Density-matrix conditions for a six-site piece of the triangular lattice in the extended Hubbard model

The sites, with one orbital each, lie on a triangular grid:

 1   2   3   4
   5       6

The seven nearest-neighbour bonds are 1–2–3–4, 1–5, 2–5, 3–6 and 4–6. The Hamiltonian is H = −t Σ hᵢⱼ + U Σ nᵢ↑nᵢ↓ + V Σ (nᵢ − 1)(nⱼ − 1), where hᵢⱼ = Σσ (c†ᵢσ cⱼσ + h.c.) hops along a bond. Here t = 1, U = 3 and V = 1 on the bonds, so energies are in units of t.

We bound E₀, the lowest energy of this finite lattice model with four electrons and any spin, by minimizing ⟨H⟩ under conditions that every two-electron density matrix obeys. The dual solutions are verified in interval arithmetic.

Bounds are rounded outwards (lower ones down, upper ones up). Gaps, gains and their percentages come from the printed numbers, and those marked ≤ are rounded up.

The one-electron levels are −2.414, −1.732, 0.414, 1 (twice) and 1.732, so four free electrons close a shell below a gap of 2.146. The best determinant found gives E₀ ≤ −6.8364 and a numerical eigenvector of spin 0 over 225 determinants gives E₀ ≤ −7.1054, a correlation energy of 0.2690.

Averaged over spin rotations and the eight permutations of the sites that preserve H, the one- and two-electron density matrices have 85 distinct entries, which fix ⟨H⟩ and are tied by ⟨Σnᵢ⟩ = 4 and ⟨c†c(Σnᵢ − 4)⟩ = 0. Condition D asks for ⟨A†A⟩ ≥ 0 for every combination A of products cc, which gives blocks of 21 singlet and 15 triplet pairs. Alone, it lets all 6 electron pairs take the ground state of two electrons with the one-body terms divided by 3, after the products of charges are expanded. That energy is at least −2.8613 for a singlet and −2.8351 for a triplet, so E₀ ≥ 7 + 6×(−2.8613) = −10.1678. This puts 2.67 electrons in one orbital.

Q does the same for c†c†, and G for c†c less a constant, with 36 charge and 36 spin operators. T1 and T2 ask for ⟨A†A + AA†⟩ ≥ 0 with A made of ccc or of c†cc, in which three-electron terms cancel; T2 has 216 spin-½ and 90 spin-3/2 operators. Symmetry splits the blocks further.

conditions | largest block | seconds | E₀ ≥ | gap/correlation energy
DQ | 8 | 0.06 | −7.380 | 102%
DG | 10 | 0.08 | −7.1165 | 4.1%
DQG | 10 | 0.09 | −7.1145 | 3.4%
DQG + T1 | 18 | 0.1 | −7.1118 | 2.4%
DQG + T2 terms within a bond | 14 | 0.09 | −7.1143 | 3.3%
DQG + T2 terms on any two sites | 26 | 0.1 | −7.1105 | 1.9%
DQG + T1 + T2 | 56 | 0.7 | −7.1058 | 0.15%

The optima found violate the missing conditions by these lowest eigenvalues, for A with a unit vector of coefficients over distinct products of spin orbitals.

optimum | Q (singlet, triplet) | G (charge, spin) | T1 (spin ½, 3/2) | T2 (spin ½, 3/2)
D | −0.97, −0.97 | −1.8, −2.7 | −1.0, −1.0 | −2.7, −2.7
DQ | imposed | −0.18, −0.015 | −0.082, −0.0063 | −0.18, −0.083
DG | −0.0097, ≥ 0 | imposed | −0.0089, ≈ 0 | −0.013, −0.0051
DQG | imposed | imposed | −0.0023, ≈ 0 | −0.0048, −0.0023
DQG + T1 | imposed | imposed | imposed | −0.0028, −0.0016

A most violated T2 operator at the DQG optimum has 2%, 40% and 58% of its weight on one, two and three sites. Of the 0.0087 that T1 and T2 gain together, T1 alone brings 31% and T2 within bonds 2%. Taking one block out of DQG lowers its unrounded bound by 0.208 for G's charge block, 0.061 for D's singlets, 0.025 for G's spin block, 0.004 for D's triplets and 0.002 for Q's singlets, and by under 0.001 for Q's triplets. Some of the uncertified optimal moments compare with the symmetry-averaged trial state's as follows.

moment | DQ | DQG | all five | trial state
⟨n₁⟩ | 0.618 | 0.629 | 0.629 | 0.629
⟨n₂⟩ | 0.765 | 0.742 | 0.742 | 0.742
⟨n₁↑n₁↓⟩ | 0.044 | 0.061 | 0.062 | 0.062
⟨n₂↑n₂↓⟩ | 0.080 | 0.095 | 0.097 | 0.097
⟨h₁₂⟩ | 1.237 | 1.272 | 1.276 | 1.276
⟨h₁₅⟩ | 1.210 | 1.224 | 1.226 | 1.226
⟨h₂₃⟩ | 0.485 | 0.507 | 0.497 | 0.497
⟨S₁·S₂⟩ | −0.216 | −0.195 | −0.194 | −0.194
⟨S₁·S₅⟩ | −0.182 | −0.171 | −0.172 | −0.172
⟨S₂·S₃⟩ | −0.041 | −0.040 | −0.031 | −0.030
natural occupation 1 | 1.937 | 1.965 | 1.965 | 1.965
natural occupation 2 | 1.924 | 1.954 | 1.958 | 1.958
natural occupation 3 | 0.063 | 0.030 | 0.028 | 0.028
natural occupation 4 | 0.051 | 0.018 | 0.017 | 0.017

As the electron number N varies, the first three rungs give these lower bounds.

N | best determinant | trial spin | E₀ ≤ | DQ | DG | DQG | last gap/correlation energy
2 | −1.98448 | 0 | −2.14599 | −2.14600 | −2.14600 | −2.14600 | ≤0.01%
3 | −4.797 | 1/2 | −4.933 | −5.069 | −5.059 | −4.971 | 28%
4 | −6.8364 | 0 | −7.1054 | −7.380 | −7.1165 | −7.1145 | 3.4%
5 | −6.011 | 1/2 | −6.310 | −7.461 | −6.459 | −6.425 | 38%
6 | −4.267 | 0 | −4.843 | −7.018 | −4.938 | −4.894 | 8.9%